Temple's inequality for a sextic potential in three dimensions

(a) A particle in three dimensions has H = −∇² + V with V = r⁶/5 + r⁴/4 + r² (ħ²/2m = 1). E₀ is its lowest energy. Enclose E₀ from the mean and variance of H in simple states, with a proved bound on the next level.
(b) E₀ is its lowest energy with angular momentum ℓ = 1. The rest is as in (a).

Bounds are rounded outwards (lower ones down, upper ones up), and energy variances are rounded up. Gaps and percentages come from the rounded numbers as printed.

(a) The ground state has no node, so work among radial states. Here ∇²ψ = ψ″ + 2ψ′/r, with weight r².

Let E₁ be the next level in this sector. The harmonic potential V₀ = 4r² has levels eₙ = 2(4n + 3). Since
  V − V₀ + 7/2 = r⁶/5 + r⁴/4 − 3r² + 7/2 = (r² − 2)²(r²/5 + 13/20) + (2/5)(r² − 3/2)² ≥ 0
min–max gives E₁ ≥ 14 − 7/2 = 21/2.

If E₁ ≥ ρ, then (H − E₀)(H − ρ) ≥ 0, so a state of mean energy η < ρ and variance σ² gives Temple's bounds η − σ²/(ρ − η) ≤ E₀ ≤ η. Take ρ = 21/2.

For ψ = φ = e^(−r²), (H − 6)ψ = (r⁶/5 + r⁴/4 − 3r²)φ. Averaging over the normalized φ², ⟨rⁿ⁺²⟩/⟨rⁿ⟩ = (n + 3)/4, so ⟨r²⟩ = 3/4, ⟨r⁴⟩ = 15/16, ⟨r⁶⟩ = 105/64, ⟨r⁸⟩ = 945/256, ⟨r¹⁰⟩ = 10395/1024 and ⟨r¹²⟩ = 135135/4096. Then
  (ψ, (H − 6)ψ) = ⟨r⁶/5 + r⁴/4 − 3r²⟩ = 21/64 + 15/64 − 9/4 = −27/16
  ‖(H − 6)ψ‖² = ⟨r¹²/25 + r¹⁰/10 − 91r⁸/80 − 3r⁶/2 + 9r⁴⟩ = 27027/20480 + 2079/2048 − 17199/4096 − 315/128 + 135/16 = 42111/10240
so η = 6 − 27/16 = 69/16 and σ² = 42111/10240 − (27/16)² < 1.27. Thus E₀ ≥ 69/16 − 1.27/(21/2 − 69/16) > 4.107.

So 4.107 ≤ E₀ ≤ 4.313, a gap of 4.9% of the zero-point energy. Numerically (uncertified) E₀ ≈ 4.2116. On the same scale the lower bound misses it by 2.5%, and the upper by 2.4%. With the numerical E₁ ≈ 12.43 for ρ, this state would give about 4.1560 (uncertified).

(b) Writing ψ = rYf(r), with Y a spherical harmonic, makes f a radial function in 5 dimensions, with ∇²f = f″ + 4f′/r and weight r⁴.

The harmonic potential V₀ = 4r² has levels eₙ = 2(4n + 5). Since
  V − V₀ + 7/2 = r⁶/5 + r⁴/4 − 3r² + 7/2 = (r² − 2)²(r²/5 + 13/20) + (2/5)(r² − 3/2)² ≥ 0
min–max gives E₁ ≥ 18 − 7/2 = 29/2.

Take ρ = 29/2.

For f = φ = e^(−r²), (H − 10)f = (r⁶/5 + r⁴/4 − 3r²)φ. Averaging over the normalized φ², ⟨rⁿ⁺²⟩/⟨rⁿ⟩ = (n + 5)/4, so ⟨r²⟩ = 5/4, ⟨r⁴⟩ = 35/16, ⟨r⁶⟩ = 315/64, ⟨r⁸⟩ = 3465/256, ⟨r¹⁰⟩ = 45045/1024 and ⟨r¹²⟩ = 675675/4096. Then
  (f, (H − 10)f) = ⟨r⁶/5 + r⁴/4 − 3r²⟩ = 63/64 + 35/64 − 15/4 = −71/32
  ‖(H − 10)f‖² = ⟨r¹²/25 + r¹⁰/10 − 91r⁸/80 − 3r⁶/2 + 9r⁴⟩ = 27027/4096 + 9009/2048 − 63063/4096 − 945/128 + 315/16 = 16191/2048
so η = 10 − 71/32 = 249/32 and σ² = 16191/2048 − (71/32)² = 6109/2048. Thus E₀ ≥ 249/32 − (6109/2048)/(29/2 − 249/32) > 7.33.

So 7.33 ≤ E₀ ≤ 7.79, a gap of 6.0% of the height above the bottom of the well. Numerically (uncertified) E₀ ≈ 7.676. On the same scale the lower bound misses it by 4.5%, and the upper by 1.5%. With the numerical E₁ ≈ 17.21 for ρ, this state would give about 7.465 (uncertified).